Choosing moments to bound the energy of an eight-site piece of the square lattice in the Hubbard model

The sites, with one orbital each, lie on a square grid:

 1   2
 3   4   5   6
 7   8

The nine nearest-neighbour bonds are 1–2, 3–4–5–6, 7–8, 1–3, 2–4, 3–7 and 4–8. The Hamiltonian is H = −Σ tᵢⱼhᵢⱼ + U Σ nᵢ↑nᵢ↓, where hᵢⱼ = Σσ (c†ᵢσ cⱼσ + h.c.) hops along a bond. The hopping tᵢⱼ is 0.3 on the diagonals 1–4, 2–3, 2–5, 3–8, 4–7 and 5–8, and 1 on the other bonds, with U = 12.

E₀ is the lowest energy of this finite lattice model with four electrons. Which of 10 families of constraints raise a lower bound on it most?

Bounds are rounded outwards (lower ones down, upper ones up). Unless stated otherwise, gaps and percentages come from the printed numbers.

The one-electron levels are −3.041, −1.118, −1, 0.007, 0.773, 1, 1.318 and 2.062, so four free electrons close a shell below a gap of 0.118, at a total of −8.32. With the interaction, the best determinant found, which breaks spin symmetry with |n↑ − n↓| up to 0.53, gives E₀ ≤ −5.384, and a Lanczos vector of spin 1 over 784 determinants gives E₀ ≤ −6.624. Their difference, 1.240, serves as the correlation energy.

A ground state makes the matrix ⟨A†B⟩ positive semidefinite for A, B in any list of operators, and has ⟨A†(Σnᵢ − 4)⟩ = 0, so the least ⟨H⟩ under these conditions is a lower bound. The first list has 1, cᵢσ, nᵢ, nᵢ↑nᵢ↓, cᵢ↑cᵢ↓, the spins Sᵢ and their adjoints. Averaging over spin rotations and the symmetry (1↔7, 2↔8) leaves 136 unknown moments, and the bound is −8.318, which up to rounding is no better than dropping the interaction. No state has the optimal moments found. They make site 5 empty, single and double with probabilities p₀ = 0.019, p₁ = 0.981 and p₂ = 0.000, for which Cauchy–Schwarz limits √(⟨h₄₅⟩² + ⟨h₅₆⟩²) to √(8p₁)(√p₀ + √p₂) = 0.39, yet they have √(0.954² + 1.588²) = 1.85.

At site 1 the equations of motion are
  [c₁↑, H] = −c₂↑ − c₃↑ − 0.3c₄↑ + 12n₁↓c₁↑,
  [n₁↓c₁↑, H] = 12n₁↓c₁↑ − (n₁↓c₂↑ − S⁻₁c₂↓ + c†₂↓c₁↑c₁↓) − (n₁↓c₃↑ − S⁻₁c₃↓ + c†₃↓c₁↑c₁↓) − 0.3(n₁↓c₄↑ − S⁻₁c₄↓ + c†₄↓c₁↑c₁↓).
They suggest some of these 10 candidates, each taken together with adjoints, spin-rotated images and i ↔ j:
- Hubbard operators: nᵢ↓cᵢ↑ on the 8 sites
- bond hops: c†ᵢσ cⱼσ′ on the 9 nearest-neighbour bonds
- spin-dressed electrons: Sᶻᵢcⱼ↑ + S⁻ᵢcⱼ↓ on the 9 nearest-neighbour bonds
- charge-dressed electrons: nᵢcⱼ↑ on the 9 nearest-neighbour bonds
- exchange operators: Sᵢ·Sⱼ on the 9 nearest-neighbour bonds
- distant spin dressings: Sᶻᵢcₖ↑ + S⁻ᵢcₖ↓ on the 10 pairs i, k two bonds apart
- distant pairs: cᵢσ cₖσ′ on the 10 pairs i, k two bonds apart
- two-site density matrices: ρ ⪰ 0 on the 9 nearest-neighbour bonds
- three-site density matrices: ρ ⪰ 0 on the 14 connected triples
- stationarity conditions: ⟨[H, A†B]⟩ = 0, true of any eigenstate, for A and B of the form cᵢ↑ or nᵢ↓cᵢ↑

Each round tries every candidate left. The table gives the share of the remaining gap that it closes, and the best is kept. A row ends when its family is kept. We stop after six rounds. Figures for sets whose bounds aren't printed use unrounded values.

candidate | round 1 | round 2 | round 3 | round 4 | round 5 | round 6
Hubbard operators | 45% | 53%
bond hops | 26% | 18% | 13% | 1% | 2% | 0.1%
spin-dressed electrons | 0% | 18% | 40%
charge-dressed electrons | 3% | 9% | 23% | 10% | 17%
exchange operators | 0% | <0.1% | 0% | 0% | 0% | 0%
distant spin dressings | 0% | 10% | 17% | 28%
distant pairs | <0.1% | <0.1% | 0% | 0% | 0% | 0%
two-site density matrices | 6% | 0% | 0% | 0% | 0% | 0%
three-site density matrices | 49%
stationarity conditions | 0% | 12% | 10% | 3% | 3% | 3%

round | added | moments | largest block | seconds for the kept set | E₀ ≥ | gap/correlation energy
1 | three-site density matrices | 733 | 12 | 0.7 | −7.483 | 69%
2 | Hubbard operators | 748 | 12 | 0.6 | −7.032 | 33%
3 | spin-dressed electrons | 851 | 24 | 0.5 | −6.870 | 20%
4 | distant spin dressings | 1137 | 36 | 1.3 | −6.801 | 14%
5 | charge-dressed electrons | 1423 | 48 | 2.8 | −6.771 | 12%
6 | stationarity conditions | 1462 | 48 | 3.7 | −6.767 | 12%

The spin-dressed electrons work together with the three-site density matrices: they raise the bound by under 0.001 in round 1, but by 0.158 in round 2. Once the spin-dressed electrons are in, the gain from bond hops falls from 0.053 to 0.002. Leaving one family out of the final set multiplies its gap by 1.33 (three-site density matrices), 3.8 (Hubbard operators), 1.78 (spin-dressed electrons), 1.51 (distant spin dressings), 1.21 (charge-dressed electrons) and 1.03 (stationarity conditions).

Here are some uncertified moments of the optima found, beside the symmetry-averaged trial state's.

moment | round 1 | round 2 | round 6 | trial state
⟨n₁⟩ | 0.510 | 0.529 | 0.513 | 0.512
⟨n₂⟩ | 0.506 | 0.500 | 0.491 | 0.492
⟨n₃⟩ | 0.508 | 0.485 | 0.481 | 0.476
⟨n₄⟩ | 0.486 | 0.471 | 0.502 | 0.504
⟨n₅⟩ | 0.556 | 0.529 | 0.525 | 0.505
⟨n₆⟩ | 0.417 | 0.457 | 0.484 | 0.508
⟨n₁↑n₁↓⟩ | 0.001 | 0.003 | 0.004 | 0.005
⟨n₂↑n₂↓⟩ | 0.002 | 0.003 | 0.004 | 0.005
⟨n₃↑n₃↓⟩ | 0.005 | 0.005 | 0.007 | 0.008
⟨n₄↑n₄↓⟩ | 0.007 | 0.008 | 0.010 | 0.011
⟨n₅↑n₅↓⟩ | 0.002 | 0.002 | 0.003 | 0.003
⟨n₆↑n₆↓⟩ | 0.0001 | 0.0001 | 0.0003 | 0.0003
⟨h₁₂⟩ | 0.755 | 0.821 | 0.847 | 0.863
⟨h₁₃⟩ | 0.790 | 0.712 | 0.648 | 0.606
⟨h₂₄⟩ | 0.701 | 0.649 | 0.625 | 0.608
⟨h₃₄⟩ | 0.735 | 0.717 | 0.722 | 0.770
⟨h₄₅⟩ | 0.574 | 0.525 | 0.553 | 0.494
⟨h₅₆⟩ | 0.875 | 0.903 | 0.910 | 0.911
⟨S₁·S₂⟩ | −0.111 | −0.080 | −0.062 | −0.080
⟨S₁·S₃⟩ | −0.057 | −0.028 | −0.047 | −0.049
⟨S₂·S₄⟩ | −0.062 | −0.030 | −0.056 | −0.060
⟨S₃·S₄⟩ | −0.082 | −0.045 | −0.084 | −0.102
⟨S₄·S₅⟩ | −0.059 | −0.019 | −0.050 | −0.044
⟨S₅·S₆⟩ | −0.013 | −0.002 | −0.019 | −0.012

With the multipliers checked in interval arithmetic, the families kept give −6.767 ≤ E₀ ≤ −6.624. For other values of U, here is the bracket with the first list and Hubbard operators, and the share of it that one more family closes.

U | −8 | −2 | 1 | 2 | 4 | 8 | 16
E₀ ≤ | −18.414 | −9.916 | −7.881 | −7.627 | −7.258 | −6.842 | −6.493
E₀ ≥ | −19.027 | −10.296 | −8.088 | −7.979 | −7.825 | −7.649 | −7.504
bond hops | 1% | 6% | 13% | 12% | 14% | 17% | 18%
spin-dressed electrons | 19% | 39% | 52% | 54% | 56% | 60% | 62%
charge-dressed electrons | 35% | 40% | 38% | 37% | 38% | 40% | 42%
exchange operators | 0% | 0% | 0% | 0% | 0% | 0% | 0%
distant spin dressings | 8% | 14% | 38% | 40% | 38% | 32% | 25%
distant pairs | 0% | 0% | 2% | 3% | 3% | 2% | 1%
two-site density matrices | 13% | 11% | 10% | 11% | 11% | 10% | 9%
three-site density matrices | 29% | 31% | 66% | 63% | 60% | 58% | 55%
stationarity conditions | 4% | 1% | 5% | 9% | 15% | 19% | 18%